Weighted clusters for the mixed-spin (1, 1/2) Heisenberg model on the dice lattice

Spins 1 (A sites) and 1/2 (B sites) sit on the infinite dice lattice (the dual of the tiling 3.6.3.6). Its 2D cell has three sites (A, B1, B2), and B1(1,0) is B1 shifted by (1,0) cells. Each cell's six bonds are equivalent, with J = 1: A–B1, A–B1(1,0), A–B1(0,1), A–B2, A–B2(−1,0), A–B2(0,−1).
H = Σ J Sᵢ·Sⱼ counts each bond once, with ħ = 1. Bound the ground-state energy per site, e.

Bounds are rounded outwards (lower ones down, upper ones up), and a tiny safety margin can shift even round values. Unless stated otherwise, gaps and percentages come from the printed numbers.

Let c be the mean of ⟨S·S⟩ over the bonds. Then e = 2c. Adding angular momenta shows 3c ≥ −2 on a three-arm star (B1, A, A(−1,0), A(0,−1)). Multiplying by 2/3 gives e ≥ −1.3334.

Any state bounds e from above. These repeat a unit along the given cell vectors, perhaps with commuting or disjoint gates on top, so that interval arithmetic can evaluate them on the infinite lattice.
optimized unit | repeated by | e ≤
three unentangled spins | (1,0) (0,1) | −1 + 10⁻⁶
three spins with 6 commuting gates exp(−iθSᶻSᶻ), one a bond, in local axes | (1,0) (0,1) | −1.1797
one 13-site and one 11-site cluster | (3,−2) (1,2) | −1.1379
one 12-site cluster joined by two 4-site and one 3-site gate | (2,0) (0,2) | −1.2042

For Anderson's cluster bound, spread one cell's total coupling, 6 for c, over the matching terms in a cluster, to make an operator W. Averaged over its symmetry copies, ⟨W⟩ = 3e in the ground state, so e ≥ λ/3 for its lowest eigenvalue λ. The weights can be tuned, and other terms added with weights that cancel over equivalent places, since neither changes that average. These are six of 46 clusters tried with tuned weights, each the best trade-off of bound and simplicity in its size range, except V, picked as a weaker contrast:
I, B1 with two of its three neighbours: B1, A(−1,0), A(0,−1)
II, B1 with its three neighbours and one further site: B1, A, A(−1,0), A(0,−1), B2(−1,−1)
III, A with its six neighbours and two further sites: A, B1, B2(−1,0), B2(0,−1), B2, B1(1,0), B1(0,1), A(1,−1), A(−1,1)
IV, A with five of its six neighbours and four further sites: A, B1, B2(−1,0), B2(0,−1), B1(1,0), B1(0,1), A(1,−1), A(−1,1), A(−1,0), A(0,−1)
V, B1 with its three neighbours and six further sites: B1, A, A(−1,0), A(0,−1), B2(−1,0), B2(0,−1), B2(−1,−1), B2, B2(−2,0), B2(0,−2)
VI, A with its six neighbours and five further sites: A, B1, B2(−1,0), B2(0,−1), B2, B1(1,0), B1(0,1), A(−1,0), A(0,−1), B2(−1,−1), A(1,−1), A(−1,1)

The table has certified lower bounds on e, with the number of free weights in brackets. The gap is from a row's best bound to the best trial state's energy, relative to that energy's magnitude, 1.2042.
cluster | sites | bonds | equal weights | tuned weights | added pair terms | added four-site terms | gap | seconds
I | 3 | 2 | −1.5001 | none free | none free | not run | 25% | <0.1
II | 5 | 5 | −1.3885 | −1.3334 (2) | −1.3334 (4) | −1.3334 (5) | 11% | 0.1
III | 9 | 10 | −1.4496 | −1.3334 (2) | −1.3334 (5) | −1.3334 (24) | 11% | 0.7
IV | 10 | 13 | −1.3374 | −1.3045 (6) | −1.2800 (19) | −1.2784 (165)* | 6.2% | 44
V | 10 | 12 | −1.4224 | −1.3311 (2) | −1.3310 (3) | −1.3310 (4) | 11% | 0.5
VI | 12 | 16 | −1.3491 | −1.2947 (8) | −1.2600 (30) | not run | 4.6% | 27
A * marks a search that stopped early. On VI, tuned weights close 38% of the gap from −1.3491 and added pair terms 24%.

Number the sites of VI from 1 to 12. Each row's terms share its weight evenly.
for | terms | equal weight | mean in a ground state of that W | tuned weight
c | 1–2 | 0.375 | −0.546 | 0.7
c | 1–3, 1–4 | 0.75 | −0.561 | 1.6
c | 1–5 | 0.375 | −0.803 | 0.4
c | 1–6, 1–7 | 0.75 | −0.576 | 0.8
c | 2–8, 2–9 | 0.75 | −0.681 | 0.7
c | 3–8, 4–9 | 0.75 | −0.640 | 0.8
c | 3–12, 4–11 | 0.75 | −0.692 | 0.8
c | 6–11, 7–12 | 0.75 | −0.839 | 0.1
c | 8–10, 9–10 | 0.75 | −0.734 | 0.1
Equal weights let c be −0.839 on 6–11 but −0.546 on the equivalent 1–2. Tuning gives these two terms the weights 0.050 and 0.70, and both means become −0.647 in a mixture of the tuned W's lowest states. For total Sᶻ = 1/2, 3/2, 5/2, 7/2, 9/2, W's lowest levels are −3.8851, −3.8851, −3.7905, −3.5958, −3.2832, and no other sector goes below the least of them. With these rounded weights, interval Cholesky factorization proves W ≥ −3.8852, so e ≥ −1.2951. The table's −1.2947 comes from a separate certificate, with the weights tuned to seven decimals.

That optimum still tells apart operators that the lattice makes equivalent. Added terms equalize the sets (a), (b) and (c) in turn, each the best of up to four tried, using eleven of the 22 further free weights.
set | added terms | mean just before its turn | weight
(a) | S·S on 2–6, 2–7 | 0.232 | 0.661
(a) | S·S on 3–4 | 0.205 | −0.672
(a) | S·S on 3–5, 4–5 | 0.238 | 0.834
(a) | S·S on 3–10, 4–10 | 0.222 | −1.057
(a) | S·S on 6–7 | 0.243 | 0.234
(b) | S·S on 1–8, 1–9 | 0.900 | −0.171
(b) | S·S on 1–11, 1–12 | 0.897 | −0.169
(b) | S·S on 8–9 | 0.971 | 0.01
(b) | S·S on 8–12, 9–11 | 0.974 | 0.33
(c) | S·S on 3–11, 4–12 | −0.466 | 0.353
(c) | S·S on 5–8, 5–9 | −0.530 | −0.024
(c) | S·S on 6–8, 7–9 | −0.549 | −0.038
(c) | S·S on 6–12, 7–11 | −0.540 | −0.085
(c) | S·S on 10–11, 10–12 | −0.541 | −0.206
The nine earlier weights are now 0.498, 1.939, 0.468, 0.85, 0.086, 1.149, 1.186, −0.027, −0.149. With this rounding, W ≥ −3.8082, so e ≥ −1.2694, a gain of 0.0257. With unrounded weights, the three steps bring 53%, 30% and 17% of the gain. The table's −1.2600 comes from a separate certificate, with all 30 free weights tuned to seven decimals.

The best lower bound is the table's entry for VI with added pair terms, whose certificate isn't printed. So −1.2600 ≤ e ≤ −1.2042, which is 0.2042 to 0.2600 below the unentangled state's −1. Quantum Monte Carlo on 972 sites at temperature 1/20 gives an uncertified −1.2201 ± 0.0002, 72% of the way from the lower bound to the upper.